Ising model on the oblique lattice, with J₁, J₂, J₃, W₁, W₂ and h

The infinite oblique lattice consists of the integer points (x, y), with metric R² = 3x² + 2xy + 4y². Each site has a spin σ = ±1, and H = Σ J σᵢσⱼ + Σ W σᵢσⱼσₖ − Σ h σᵢ, counting each pair once, with couplings labelled by symmetry class. W₁ acts on every image of the triangle (0,0), (1,0), (0,1) (2 per site). W₂ acts on every image of the triangle (0,0), (1,0), (1,1) (2 per site).

class | R² | example | pairs per site
1 | 3 | (0,0) to (1,0) | 1
2 | 4 | (0,0) to (0,1) | 1
3 | 5 | (1,0) to (0,1) | 1

Bound the ground-state energy per site, E₀, for (J₁, J₂, J₃, W₁, W₂, h) = (6, 3, 3, 1, −1, 7), (−4, 2, 3, −2, 1, 1) and (3, 2, 1, 1, 1, 13).

With spatial averages M = ⟨σ⟩, C = ⟨σᵢσⱼ⟩ and T = ⟨σᵢσⱼσₖ⟩, the energy per site is E = J₁C₁ + J₂C₂ + J₃C₃ + 2W₁T₁ + 2W₂T₂ − hM. An inequality that holds in every state of a small cluster can be averaged over all the cluster's symmetry images. That makes it a linear constraint on these moments in any configuration, periodic or not. Below, a, b, c, … are the values on a cluster's sites, in order, and brackets give the classes of their pairs. Each step adds a constraint that the last optimum violates, and minimizes E again. The steps were picked from a wider search, with the final certificate known.

For (6, 3, 3, 1, −1, 7), E = −7M + 6C₁ + 3C₂ + 3C₃ + 2T₁ − 2T₂. Term by term, E ≥ −23 at the moments (M, C₁, C₂, C₃, T₁, T₂) = (1, −1, −1, −1, −1, 1).
On the pair a (0,0), b (1,0) [in class 1], L₁ = ⟨(1−a)(1−b)⟩ = 1 − 2M + C₁ ≥ 0. It was −2 at the last optimum; now linear programming gives E ≥ −16 at (0, −1, −1, −1, −1, 1).
On the triangle a (0,0), b (1,0), c (0,1) [ab in class 1; ac in 2; bc in 3], ⟨(a+b+c)²⟩ = 3 + 2C₁ + 2C₂ + 2C₃ ≥ 1, as the sum is odd, so L₂ = 1 + C₁ + C₂ + C₃ ≥ 0. It was −2; now E ≥ −11 at (1, 1, −1, −1, −1, 1).
On (1,0), (0,1) [in class 3], L₃ = ⟨(1−a)(1−b)⟩ = 1 − 2M + C₃ ≥ 0. It was −2; now E ≥ −21/2 at (1/2, 0, −1, 0, −1, 1).
On (0,0), (0,1) [in class 2], L₄ = ⟨(1−a)(1−b)⟩ = 1 − 2M + C₂ ≥ 0. It was −1; now E ≥ −31/3 at (1/3, −1/3, −1/3, −1/3, −1, 1).
On (0,0), (1,0), (1,1) [ab in class 1; abc in T₂], ⟨(1−a)(1−b)(1−c) + (1+a)(1+b)(1−c)⟩ = 2 − 2M + 2C₁ − 2T₂, so L₅ = 1 − M + C₁ − T₂ ≥ 0. It was −2/3; now E ≥ −9 at (1/3, −1/3, −1/3, −1/3, −1, 1/3).
The certificate is E + 9 = (3/2)L₁ + (5/2)L₂ + (1/2)L₃ + (1/2)L₄ + 2L₅ + 2(1 + T₁), in which no term is negative. From above, a search of periodic cells suggests σ = −1 only where x − y ≡ 0 mod 3 (3-site cell). Per cell 2 of 3, 2 of 3 and 2 of 3 pairs are antiparallel, which matches the optimum, so E₀ = −9.
Relative to the ordering energy (a uniformly random configuration’s energy minus this one’s), 9, the gap went 156%, 78%, 22%, 17%, 15%, 0, and dropping one constraint reopens it to 17% (L₁), 56% (L₂), 5.6% (L₃), 5.6% (L₄) or 15% (L₅). For general couplings the multipliers are (4J₁ − 2J₂ − 2J₃ + 10W₂ + h)/6 on L₁, (2J₁ + 2J₂ + 2J₃ + 2W₂ − h)/6 on L₂, (4J₃ + h − 2J₁ − 2J₂ − 2W₂)/6 on L₃, (4J₂ + h − 2J₁ − 2J₃ − 2W₂)/6 on L₄, −2W₂ on L₅ and 2W₁ on (1 + T₁). Varying h alone, the proof holds for 4 ≤ h ≤ 22.

For (−4, 2, 3, −2, 1, 1), E = −M − 4C₁ + 2C₂ + 3C₃ − 4T₁ + 2T₂. With L₁ to L₅, E ≥ −15 at (0, 1, −1, −1, 1, −1).
On (0,0), (1,0), (0,1) [ab in 1; ac in 2; bc in 3; abc in T₁], L₆ = ⟨(1−a)(1+b)(1+c)⟩ = 1 + M − C₁ − C₂ + C₃ − T₁ ≥ 0. It was −1; now E ≥ −12 at (0, 1, −1, 0, 1, −1).
On the sites of L₂, (a−b+c)² ≥ 1 gives L₇ = 1 − C₁ + C₂ − C₃ ≥ 0. It was −1; now E ≥ −23/2 at (0, 1/2, −1, −1/2, 1, −1).
On the sites of L₆, L₈ = ⟨(1−a)(1−b)(1−c)⟩ = 1 − 3M + C₁ + C₂ + C₃ − T₁ ≥ 0. It was −1; now E ≥ −11 at (0, 1, −1, −1, 0, −1).
On the sites of L₅, ⟨(1−a)(1+b)(1−c) + (1+a)(1−b)(1−c)⟩ = 2 − 2M − 2C₁ + 2T₂, so L₉ = 1 − M − C₁ + T₂ ≥ 0. It was −1; now E ≥ −10 at (−1/3, 1/3, −1, −1/3, 1, −1).
On the sites of L₄, L₁₀ = ⟨(1+a)(1+b)⟩ = 1 + 2M + C₂ ≥ 0. It was −2/3; now E ≥ −9 at (0, 1, −1, −1, 0, 0).
The certificate is E + 9 = (5/2)L₆ + L₇ + (3/2)L₈ + 2L₉ + (3/2)L₁₀ + (1/2)(1 + C₂). Take σ = −1 only where y ≡ 0 mod 2 (2-site cell). Per cell 0 of 2, 2 of 2 and 2 of 2 pairs are antiparallel, which matches the optimum, so E₀ = −9.
Relative to the ordering energy, 9, the gap went 67%, 33%, 28%, 22%, 11%, 0, and dropping one constraint reopens it to 38% (L₆), 11% (L₇), 17% (L₈), 22% (L₉) or 11% (L₁₀). The simpler choice of σ = +1 everywhere has moments (1, 1, 1, 1, 1, 1), so the certificate's nonzero terms are L₁₀ = 4 and 1 + C₂ = 2, and it lies (3/2)·4 + (1/2)·2 = 7 above the lower bound.

For (3, 2, 1, 1, 1, 13), E = −13M + 3C₁ + 2C₂ + C₃ + 2T₁ + 2T₂. With L₁ to L₁₀, E ≥ −31/3 at (1/3, −1/3, −1/3, −1/3, −1, −1).
On the parallelogram a (0,0), b (1,0), c (0,1), d (1,1), add these lines, whose means follow the arrows:
  a + d → 2M
  ab + cd → 2C₁
  ac + bd → 2C₂
  2bc → 2C₃
  abc + bcd → 2T₁
  2(abd + acd) → 4T₂
Over 2⁴ states the least sum is −2, so L₁₁ = 1 + M + C₁ + C₂ + C₃ + T₁ + 2T₂ ≥ 0. It was −8/3; now E ≥ −121/13 at (7/13, 1/13, 1/13, 1/13, −1, −5/13).
On the sites of L₆, L₁₂ = ⟨(1−a)(1−b)(1+c)⟩ = 1 − M + C₁ − C₂ − C₃ + T₁ ≥ 0. It was −8/13; now E ≥ −17/2 at (1/2, 0, 0, 0, −1/2, −1/2).
The certificate is E + 17/2 = (13/8)L₁ + (13/8)L₃ + (21/8)L₄ + (5/8)L₉ + (11/16)L₁₁ + (21/16)L₁₂. Take σ = −1 only where 2x + y ≡ 0 mod 4 (4-site cell). Per cell 2 of 4, 2 of 4 and 2 of 4 pairs are antiparallel, which matches the optimum, so E₀ = −17/2.
Relative to the ordering energy, 17/2, the gap went 22%, 9.5%, 0, and dropping one constraint reopens it to 15% (L₃), 25% (L₄), 5.9% (L₉), 22% (L₁₁) or 9.5% (L₁₂). Dropping just L₁ costs nothing. As T₁ = −1/2 − (11/8)L₁ + (5/8)L₃ + (5/8)L₄ − (3/8)L₉ + (3/16)L₁₁ + (13/16)L₁₂, any configuration within ε of E₀ has −1/2 − (11/13)ε ≤ T₁ ≤ −1/2 + (13/21)ε.

The searches whose results were kept took 0.4 s.